The ground-state spin of Mn₉ as a rectified triangular prism

All 9 sites are Mn²⁺ (s = 5/2). H = Σ J Sᵢ·Sⱼ over 18 bonds (model values, cm⁻¹):
J = 3 on 1–2, 1–6, 2–6, 4–8, 4–9, 8–9
J = 2 on 1–3, 1–5, 2–3, 2–7, 3–4, 3–8, 4–5, 5–6, 5–9, 6–7, 7–8, 7–9
Without diagonalizing, which total spin from 1/2 to 45/2 has the least energy E(S)? M is the total Sᶻ.

Bounds are rounded outwards (lower ones down, upper ones up). Differences and the percentage come from the printed bounds.

Lieb–Mattis fails on the loop 1–2–3–1, with its 3 antiferromagnetic bonds. A best collinear state turns 2, 4, 5, 7 down and frustrates 1–3, 1–6, 2–7, 3–8, 4–5, 8–9, for an energy −262.5 + 2×87.5 = −87.5 and |M| = 5/2. Others tie with it at |M| = 15/2.

S(A) sums the spins on the sites A, and a ⊗ b → c gives the sizes of two spins and of their sum. In a coupled state Sᵢ acts as gᵢS(A) (projection theorem), with g = 1 at first. Joining A to B adds the energy K times the product S(A)·S(B), where K = Σ J gᵢgⱼ over the bonds between them:
  Align S(1,4,7) to 15/2: g = 1/3.
  Align S(2,5,8) to 15/2: g = 1/3.
  Align S(3,6,9) to 15/2: g = 1/3.
  S(1,4,7) with S(3,6,9), 15/2 ⊗ 15/2 → 8: product (72 − 63.75 − 63.75)/2 = −27.75, K = 4×2×(1/3)×(1/3) + 2×3×(1/3)×(1/3) = 14/9, energy −259/6; g scales by 1/2 and 1/2.
  S(1,3,4,6,7,9) with S(2,5,8), 8 ⊗ 15/2 → 1/2: product (0.75 − 72 − 63.75)/2 = −67.5, K = 4×3×(1/6)×(1/3) + 8×2×(1/6)×(1/3) = 14/9, energy −105.
So min E ≤ −259/6 − 105 = −889/6, with S = 1/2. A matrix-product state certifies E(1/2) ≤ −153.9. Any sector with a lower bound above that is out.

Split H − 10M into solvable pieces, whose minima add up to a lower bound. M′ is a piece's own M:
  S(1,2,3)² − 5M′ is least at spin 3/2: 3.75 − 5×(3/2) = −3.75; likewise S(1,5,6)², S(2,6,7)², S(3,4,8)², S(4,5,9)² and S(7,8,9)²
  0.5 S(1,2,6)² is least at spin 1/2: 0.5×0.75 = 0.375; likewise S(4,8,9)²
Bonds in several pieces get their full J: 2 + 1 = 3 on 1–2 (and bonds equivalent by symmetry). The pieces' fields total 2×5 = 10 on every site. Subtract the squares' s(s+1) terms, 183.75. The sum is −6×3.75 + 2×0.375 − 183.75 = −205.5, so at M = S, E(S) ≥ −205.5 + 10S. That reaches −153.9 at S ≈ 5.16, and excludes S ≥ 11/2.

A moment bound minimizes ⟨H⟩ requiring only ⟨O†O⟩ ≥ 0 for spin polynomials O of a given degree (at degree 3, scalars and vectors on connected sites), and that S² acts as S(S+1) in the moments used. Optimality adds two facts about a sector's lowest state: ⟨[H, Sᵢ·Sⱼ×Sₖ]⟩ = 0, and ⟨[O, [H, O]]⟩ ≥ 0 for O = Σ c Sᵢ·Sⱼ. Certified bounds on E(S) (costs are for S = 1/2), with a dash where one wasn't run:
S | multiplets | degree 1 (6 moments, <0.1 s) ≥ | degree 2 (80, 0.1 s) ≥ | + optimality (80, 0.2 s) ≥ | + degree 3 (560, 1 s) ≥ | trial ≤
1/2 | 26,775 | −183.25 | −156.03 | −155.76 | −154.18 | −153.90
3/2 | 50,904 | −181.23 | −154.24 | −153.87 | −152.28 | −151.78
5/2 | 70,146 | −177.79 | −150.88 | – | – | –
7/2 | 83,000 | −172.88 | −145.93 | – | – | –
9/2 | 88,900 | −166.45 | −139.37 | – | – | –
The spins not listed are already excluded.

Degree 1 removes none; degree 2 removes S = 5/2, 7/2 and 9/2; optimality removes S = 3/2. E(1/2) is enclosed to 0.28 cm⁻¹ (0.18% of 153.9). So the ground state has S = 1/2, and not the collinear 5/2 or 15/2. The lowest level of another spin lies between −152.28 + 153.9 = 1.62 and −151.78 + 154.18 = 2.4 cm⁻¹ higher.

Uncertified, symmetrized ⟨Sᵢ·Sⱼ⟩ at S = 1/2 in the last relaxation (trial state in brackets), for one bond of each symmetry class: −3.68 (−3.69) on 1–2, −3.66 (−3.65) on 1–3.